26 free fermions in a polyomino of 13 squares

· · A · · ·
B C D E F G
H I J K · ·
· L M · · ·

A to M are unit squares. Spinless fermions fill the lowest 26 levels λₙ of the continuum −∇² in their union, which has hard walls. Bound each level and the total energy. How evenly do they spread?

Bounds are rounded outwards (lower ones down, upper ones up). Gaps and percentages come from the printed bounds.

With area 13, the Li–Yau bound on the sum is 2π×26²/13 ≥ 326.7. Cutting the region into rectangles, and freeing each side that isn't entirely wall, lowers every level. A rectangle's levels are π² times the sum of (half-waves/length)² along x and y:

piece | size | hard on | levels/π²
A | 1×1 | left, right, top | 1 + (1/2)² = 5/4; too high: 1 + (3/2)² = 13/4
BH | 1×2 | left, bottom, top | (1/2)² + (1/2)² = 1/2; (1/2)² + 1 = 5/4; (1/2)² + (3/2)² = 5/2; (3/2)² + (1/2)² = 5/2; too high: (3/2)² + 1 = 13/4
CDIJLM | 2×3 | bottom | 0 + (1/6)² = 1/36; 0 + (1/2)² = 1/4; (1/2)² + (1/6)² = 5/18; (1/2)² + (1/2)² = 1/2; 0 + (5/6)² = 25/36; (1/2)² + (5/6)² = 17/18; 1 + (1/6)² = 37/36; 1 + (1/2)² = 5/4; 0 + (7/6)² = 49/36; (1/2)² + (7/6)² = 29/18; 1 + (5/6)² = 61/36; 0 + (3/2)² = 9/4; (3/2)² + (1/6)² = 41/18; 1 + (7/6)² = 85/36; (1/2)² + (3/2)² = 5/2; (3/2)² + (1/2)² = 5/2; too high: (3/2)² + (5/6)² = 53/18
EK | 1×2 | bottom, top | 0 + (1/2)² = 1/4; 0 + 1 = 1; 1 + (1/2)² = 5/4; 1 + 1 = 2; 0 + (3/2)² = 9/4; too high: 1 + (3/2)² = 13/4
FG | 2×1 | right, bottom, top | (1/4)² + 1 = 17/16; (3/4)² + 1 = 25/16; too high: (5/4)² + 1 = 41/16

Hard partitions raise every level:

piece | size | levels/π²
A | 1×1 | 1 + 1 = 2; too high: 1 + 2² = 5
BCDEHIJK | 4×2 | (1/4)² + (1/2)² = 5/16; (1/2)² + (1/2)² = 1/2; (3/4)² + (1/2)² = 13/16; (1/4)² + 1 = 17/16; (1/2)² + 1 = 5/4; 1 + (1/2)² = 5/4; (3/4)² + 1 = 25/16; (5/4)² + (1/2)² = 29/16; 1 + 1 = 2; (1/4)² + (3/2)² = 37/16; (1/2)² + (3/2)² = 5/2; (3/2)² + (1/2)² = 5/2; (5/4)² + 1 = 41/16; (3/4)² + (3/2)² = 45/16; 1 + (3/2)² = 13/4; (3/2)² + 1 = 13/4; (7/4)² + (1/2)² = 53/16; (5/4)² + (3/2)² = 61/16; (1/4)² + 2² = 65/16; (7/4)² + 1 = 65/16; too high: (1/2)² + 2² = 17/4
FG, LM | 2×1 | (1/2)² + 1 = 5/4; 1 + 1 = 2; (3/2)² + 1 = 13/4; too high: (1/2)² + 2² = 17/4

Crouzeix–Raviart levels μₙ on triangles of diameter at most h give 1/λₙ ≤ 1/μₙ + (0.1893h)² (Liu). This proves λ₂₈ ≥ 36.2, which lets the Lehmann–Goerisch method turn 27 piecewise polynomial Ritz functions into lower bounds. Level by level, there are four lower bounds and two upper ones:

n | ≥ cut | ≥ enclosing 6×4 box | ≥ Liu | ≥ Lehmann | ≤ Ritz | ≤ partitioned
1 | 0.27 | 0.89 | 2.16 | 2.18233 | 2.18234 | 3.09
2 | 2.46 | 1.71 | 4.45 | 4.47886 | 4.47887 | 4.94
3 | 2.46 | 2.74 | 5.52 | 5.54893 | 5.54894 | 8.02
4 | 2.74 | 3.08 | 7.53 | 7.58489 | 7.58491 | 10.49
5 | 4.93 | 3.56 | 9.38 | 9.46779 | 9.46783 | 12.34
6 | 4.93 | 4.93 | 10.18 | 10.25299 | 10.25302 | 12.34
7 | 6.85 | 5.00 | 10.92 | 11.00036 | 11.00038 | 12.34
8 | 9.32 | 5.82 | 11.96 | 12.02395 | 12.02396 | 12.34
9 | 9.86 | 6.64 | 13.81 | 13.90317 | 13.90319 | 15.43
10 | 10.14 | 6.85 | 14.28 | 14.39256 | 14.39260 | 17.89
11 | 10.48 | 7.47 | 15.07 | 15.16306 | 15.16308 | 19.74
12 | 12.33 | 8.01 | 16.08 | 16.20572 | 16.20575 | 19.74
13 | 12.33 | 9.32 | 17.82 | 17.96574 | 17.96576 | 19.74
14 | 12.33 | 9.93 | 19.09 | 19.27634 | 19.27639 | 19.74
15 | 12.33 | 10.14 | 19.60 | 19.73920 | 19.73921 | 22.83
16 | 13.43 | 10.48 | 21.84 | 22.06374 | 22.06383 | 24.68
17 | 15.42 | 10.96 | 22.51 | 22.77111 | 22.77120 | 24.68
18 | 15.90 | 12.33 | 23.47 | 23.75794 | 23.75806 | 25.30
19 | 16.72 | 12.33 | 25.27 | 25.57316 | 25.57336 | 27.76
20 | 19.73 | 12.40 | 25.99 | 26.27379 | 26.27402 | 32.08
21 | 22.20 | 14.05 | 27.10 | 27.47407 | 27.47435 | 32.08
22 | 22.20 | 14.25 | 28.19 | 28.52707 | 28.52751 | 32.08
23 | 22.48 | 15.42 | 28.91 | 29.25143 | 29.25213 | 32.08
24 | 23.30 | 15.69 | 30.91 | 31.30180 | 31.30316 | 32.70
25 | 24.67 | 15.90 | 31.63 | 32.12299 | 32.12440 | 37.63
26 | 24.67 | 16.51 | 32.26 | 32.75848 | 32.76011 | 40.10

Below, bracketing sums the cut and partitioned columns, and the finer Liu row and the last row sum theirs. The other rows are separate runs. Rows with a polynomial degree use Lehmann–Goerisch and Ritz, on meshes that are plain or graded towards the re-entrant corners. Liu's totals are compared with the last upper bound.

method | size | total ≥ | total ≤ | gap/upper | time
bracketing | 5 and 4 pieces | 334 | 553 | 40% | –
Liu, h = 0.35 | 584 edges | 416.2 | – | 13% | 80 ms
Liu, h = 0.088 | 9824 edges | 475.9 | – | 1.1% | 2.4 s
degree 2 | 169 functions | no bound, as Ritz value 27 is 38.49 | 506.5 | – | 20 ms
degree 3 | 409 functions | 469 | 483 | 2.9% | 70 ms
degree 3, graded | 919 functions | 475.3 | 482.0 | 1.4% | 0.1 s
degree 5, graded | 4101 functions | 481.0614 | 481.0684 | 0.0015% | 0.4 s

A uniform gas would have 2.00 particles per unit area. The trial determinant has these densities, uncertified:

   ·    · 1.35    ·    ·    ·
1.88 2.27 2.66 2.16 1.61 1.31
1.86 2.70 2.64 1.86    ·    ·
   · 1.89 1.81    ·    ·    ·